Casimir inequalities for a spin-(3/2, 1, ½) Heisenberg strip with three sites, one triangle and one square per cell

Each cell n ∈ ℤ has spins aₙ, bₙ and cₙ of lengths 3/2, 1 and ½ (ħ = 1), and

H = Σₙ [aₙ·bₙ + aₙ·cₙ + aₙ·aₙ₊₁ + bₙ·cₙ + cₙ·aₙ₊₂].

Bound the ground-state energy per cell, e, in exact rationals by adding angular momenta.

Bounds and percentage ranges are rounded outwards (lower ends down, upper ends up), but a fraction's decimal after ≈ is rounded to the nearest. The gap and percentages come from the printed bounds.

Averaged over n, let x = ⟨aₙ·bₙ⟩, y = ⟨aₙ·cₙ⟩, z = ⟨aₙ·aₙ₊₁⟩, u = ⟨bₙ·cₙ⟩ and v = ⟨cₙ·aₙ₊₂⟩, so that e = x + y + z + u + v. A block here is two groups of spins, with one coupling inside each and one between them. The pairs in a group of total length A add up to [A(A + 1) − Σs(s + 1)]/2, and groups of lengths A ≥ B have a scalar product in [−B(A + 1), AB]. A block's lowest level is a linear inequality on the means, and a linear program combines these.

Single bonds give x ≥ −5/2, y ≥ −5/4, z ≥ −15/4, u ≥ −1 and v ≥ −5/4, so e ≥ −5/2 − 5/4 − 15/4 − 1 − 5/4 = −39/4 = −9.75.

Blocks of three spins:
- With b₁ + c₁ of length ½ or 3/2, 3 a₁·(b₁ + c₁) + 5 b₁·c₁ is at least −15/4 − 5 = −35/4 or −45/4 + 5/2 = −35/4, so 3x + 3y + 5u ≥ −35/4 (the last optimum had −65/4).
- a₁·(b₁ + a₂) ≥ −3/2×(5/2 + 1), so x + z ≥ −21/4 (was −25/4).
- c₁·(a₁ + a₃) ≥ −½×(3 + 1), so y + v ≥ −2 (was −5/2).
- a₂·(a₁ + a₃) ≥ −3/2×(3 + 1), so z ≥ −3 (was −15/4).
Then e = (1/5)(3x + 3y + 5u) + (2/5)(x + z) + (2/5)(y + v) + (3/5)z + (3/5)v ≥ −7/4 − 21/10 − 4/5 − 9/5 − 3/4 = −36/5 = −7.2. An optimal point is x = −9/4, y = −3/4, z = −3, u = 1/20, v = −5/4.

Blocks of four spins:
- a₂·(a₁ + b₂ + a₃) ≥ −3/2×(4 + 1), so x + 2z ≥ −15/2 (was −33/4).
- a₃·(c₁ + a₂ + a₄) ≥ −3/2×(7/2 + 1), so 2z + v ≥ −27/4 (was −29/4).
Then e = (1/5)(3x + 3y + 5u) + (2/5)(x + 2z) + (2/5)(y + v) + (1/10)(2z + v) + (1/2)v ≥ −7/4 − 3 − 4/5 − 27/40 − 5/8 = −137/20 = −6.85. An optimal point is x = −2, y = −3/4, z = −11/4, u = −1/10, v = −5/4.

Blocks of up to five spins:
- With a₁ + b₁ of length ½, 3/2 or 5/2, 3 c₁·(a₁ + b₁) + a₁·b₁ is at least −9/4 − 5/2 = −19/4, −15/4 − 1 = −19/4 or −21/4 + 3/2 = −15/4, so x + 3y + 3u ≥ −19/4.
- a₃·(c₁ + a₂ + b₃ + a₄) ≥ −3/2×(9/2 + 1), so x + 2z + v ≥ −33/4 (was −35/4).
Then e = (1/8)(3x + 3y + 5u) + (1/8)(x + 3y + 3u) + (1/2)(x + 2z + v) + (1/4)(y + v) + (1/4)v ≥ −35/32 − 19/32 − 33/8 − 1/2 − 5/16 = −53/8 = −6.625. An optimal point is x = −7/4, y = −3/4, z = −21/8, u = −1/4, v = −5/4. Such blocks of six gain nothing in x, y, z, u and v alone.

Bring in the uncoupled p = ⟨bₙ·aₙ₊₂⟩ and q = ⟨aₙ·aₙ₊₂⟩, which must cancel in the end:
- a₃·(c₁ + a₂ + b₃ + c₃ + a₄) ≥ −3/2×(5 + 1), so x + y + 2z + v ≥ −9.
- With a₁ + c₁ of length 1 or 2, 2 b₁·(a₁ + c₁) + a₁·c₁ is at least −4 − 5/4 = −21/4 or −6 + 3/4 = −21/4, so 2x + y + 2u ≥ −21/4.
- With a₁ + b₁ + a₃ of length 0, 1, 2, 3 or 4, 6 c₁·(a₁ + b₁ + a₃) + a₁·b₁ + a₁·a₃ + b₁·a₃ is at least −19/4, −39/4, −43/4, −43/4 or −39/4, so x + 6y + 6u + 6v + p + q ≥ −43/4.
- With a₁ + b₁ of length ½, 3/2 or 5/2, −a₃·(a₁ + b₁) + a₁·b₁ is at least −3/4 − 5/2 = −13/4, −9/4 − 1 = −13/4 or −15/4 + 3/2 = −9/4, so x − p − q ≥ −13/4.
Then e = (5/24)(x + y + 2z + v) + (1/12)(3x + 3y + 5u) + (1/24)(2x + y + 2u) + (1/12)(x + 6y + 6u + 6v + p + q) + (7/24)(x + 2z + v) + (1/12)(x − p − q) ≥ −15/8 − 35/48 − 7/32 − 43/48 − 77/32 − 13/48 = −307/48 ≈ −6.3958. An optimal point is x = −19/8, y = −3/4, z = −119/48, u = 1/8, v = −11/12, p = −7/8, q = 7/4.

All two-group blocks of up to six among nine consecutive spins (ordered a₁, b₁, c₁, a₂, …), with 24 unknowns, give e ≥ −25/4 = −6.25 from 12 inequalities, a separate certificate that is not printed. The uncoupled p and q were picked with hindsight, by trying subsets of the means in this program's certificate.

From above, take products of blocks in which two groups at full length are coupled to their least total spin. The projection theorem gives the moments, and a bond between blocks has their product. Periods of 1, 2 and 3 cells were searched.
- Single spins, repeated every two cells: point a₁, b₂, c₂ up and b₁, c₁, a₂ down. Then x = −3/2, y = −3/4, z = −9/4, u = 1/2 and v = −3/4, so e ≤ −19/4 = −4.75.
- Pairs: nothing lower was found.
- Up to five spins: nothing lower was found.

Numerically, locally translation-invariant density matrices on 8 spins certify e ≥ −5.882 (3 s for the best cluster tried), and a matrix-product state of bond dimension 32 certifies e ≤ −5.674 (2 s). The gap between the rational bounds −25/4 (from all two-group blocks) and −19/4 is 1.50, about 26% of |e| ≈ 5.674. By the numerical bounds, the rational lower bound's own error is 24 to 39% of that gap.

The matrix-product state has x = −1.965, y = −0.842, z = −2.386, u = 0.450, v = −0.932, p = −1.179 and q = 1.820 (uncertified). Its excess over −307/48, which includes its own error, is the sum of each inequality's slack times its multiplier:

inequality | slack | multiplier | product
x + y + 2z + v ≥ −9 | 0.489 | 5/24 | 0.102
3x + 3y + 5u ≥ −35/4 | 2.579 | 1/12 | 0.215
2x + y + 2u ≥ −21/4 | 1.378 | 1/24 | 0.057
x + 6y + 6u + 6v + p + q ≥ −43/4 | 1.482 | 1/12 | 0.124
x + 2z + v ≥ −33/4 | 0.581 | 7/24 | 0.169
x − p − q ≥ −13/4 | 0.644 | 1/12 | 0.054

These products, from the rounded means, add up to 0.721.

With coupling J on the v bonds, e = x + y + z + u + Jv. Keep to coupled pairs. Other blocks then matter too:
- a₂·(a₁ + b₂ + c₂ + a₃) ≥ −3/2×(9/2 + 1), so x + y + 2z ≥ −33/4.

J | optimal x, y, z, u, v | e ≥
0 to 1/2 | −7/4, −3/4, −23/8, −1/4, −3/4 | −45/8 − (3/4)J
1/2 to 4 | −7/4, −3/4, −21/8, −1/4, −5/4 | −43/8 − (5/4)J